C–H stretches of dichloro(methyl)borane with 2 quanta

In dichloro(methyl)borane (SMILES CB(Cl)Cl), take 3 C–H bonds that share their C atom, and no other motion. With Δrᵢ a bond's extension and Morse parameters a = 1.92 Å⁻¹, let xᵢ = aᵢΔrᵢ ∈ ℝ, pᵢ = −i∂/∂xᵢ and yᵢ = 1 − exp(−xᵢ). Masses, angles and B3LYP/def2-SVP force constants, rounded, give in cm⁻¹

H = 66.8(p₁² + p₂² + p₃²) − 3.35(p₁p₂ + p₁p₃) − 2.8p₂p₃ + 36800y₁² + 35700(y₂² + y₃²) + 180(y₁y₂ + y₁y₃) + 310y₂y₃.

With eigenvalues E₀ ≤ E₁ ≤ … counted by multiplicity, enclose the cluster E₄ to E₉, in which the bonds share 2 quanta. All claims are about this model, not about experiment.

Bounds, including derived ones and the highest Ritz value, are rounded outwards (lower ones down, upper ones up), and the fraction paid for each cross term is rounded up. Percentages come from the printed numbers.

Uncoupled, the Morse levels are 3135.755(v + ½) − 66.8(v + ½)² for bond 1 and 3088.534(v + ½) − 66.8(v + ½)² for bonds 2, 3. In products of those states the cluster's diagonal energies are 10478.0 for |200⟩; 10564.8 for |110⟩, |101⟩; 10383.8 for |020⟩, |002⟩; 10518.0 for |011⟩. Moving one quantum gives elements such as ⟨200|H|110⟩ = −44.9, ⟨110|H|101⟩ = −24.0, ⟨110|H|011⟩ = −32.9 and ⟨020|H|011⟩ = −32.8; for harmonic bonds 1 and 2 with a single quantum it would be −1.675·23.29 + 90/23.29 = −35.1, where 23.29 is the geometric mean of √(36800/66.8) and √(35700/66.8). The eigenvalues of this block are the usual local-mode estimate, and are not bounds.

To count levels, pay for each cross term out of its two squares (2|ab| ≤ a² + b²). That leaves (0.948, 0.953, 0.953) of the pᵢ² terms and (0.994, 0.992, 0.992) of the yᵢ² terms, so H is at least a sum of Morse oscillators with levels 3043.964(v + ½) − 63.3264(v + ½)² for bond 1 and 3002.995(v + ½) − 63.6604(v + ½)² for bonds 2, 3. It gives E₄ ≥ 10101.3, which is 243 too low. But it has just 10 states with at most 2 quanta, and the lowest of the others, |003⟩, proves E₁₀ ≥ 12722.3.

That is 2121 above the highest Ritz value in those 10 products, 10601.43, so Temple's inequality, with that Ritz vector's variance, gives E₉ ≥ 10596.93. For the other levels it would divide by spacings inside the cluster. Lehmann's method needs only the outer gap: if (H − λ)(H − 12722.3) is negative on a j-dimensional space, then E_(10−j) > λ. The table gives the distance between Lehmann's and Ritz's bounds before rounding, for three levels and for the widest in the cluster, which is also given relative to the cluster's spread of 255.

quanta in the basis | functions | E₀ | E₄ | E₉ | widest | widest/spread | time
≤ 2 | 10 | 0.054 | 6.9 | 4.5 | 6.9 | 2.7% | 50 ms
≤ 4 | 35 | 0.00044 | 0.99 | 0.48 | 0.99 | 0.39% | 80 ms
≤ 6 | 84 | 7.5×10⁻⁶ | 0.012 | 0.0081 | 0.012 | 0.0047% | 100 ms
≤ 8 | 165 | 4.4×10⁻⁷ | 0.00031 | 0.00022 | 0.00032 | 0.00013% | 400 ms

The best enclosures are 4605.79741 ≤ E₀ ≤ 4605.79742 and the following. The last column is the Ritz state's weight on products with all quanta in one bond, uncertified.

level | enclosure | block's eigenvalue | which is | weight
E₄ | [10344.7103, 10344.7107] | 10347.33 | too high | 0.77
E₅ | [10373.3713, 10373.3717] | 10375.39 | too high | 0.96
E₆ | [10444.6337, 10444.6342] | 10446.94 | too high | 0.82
E₇ | [10522.4877, 10522.4880] | 10524.06 | too high | 0.22
E₈ | [10596.7837, 10596.7840] | 10598.27 | too high | 0.04
E₉ | [10599.7802, 10599.7805] | 10601.26 | too high | 0.18

The same calculation encloses the lower clusters. The lowest 3 levels of a cluster span [117.89, 117.90] with 1 quantum and [99.923, 99.924] with 2. So for these C–H bonds the span provably shrinks from 1 to 2 quanta.

Gaps and ratios use the printed bounds unless stated. Intermediate decimals and uncertified values are each rounded from full precision.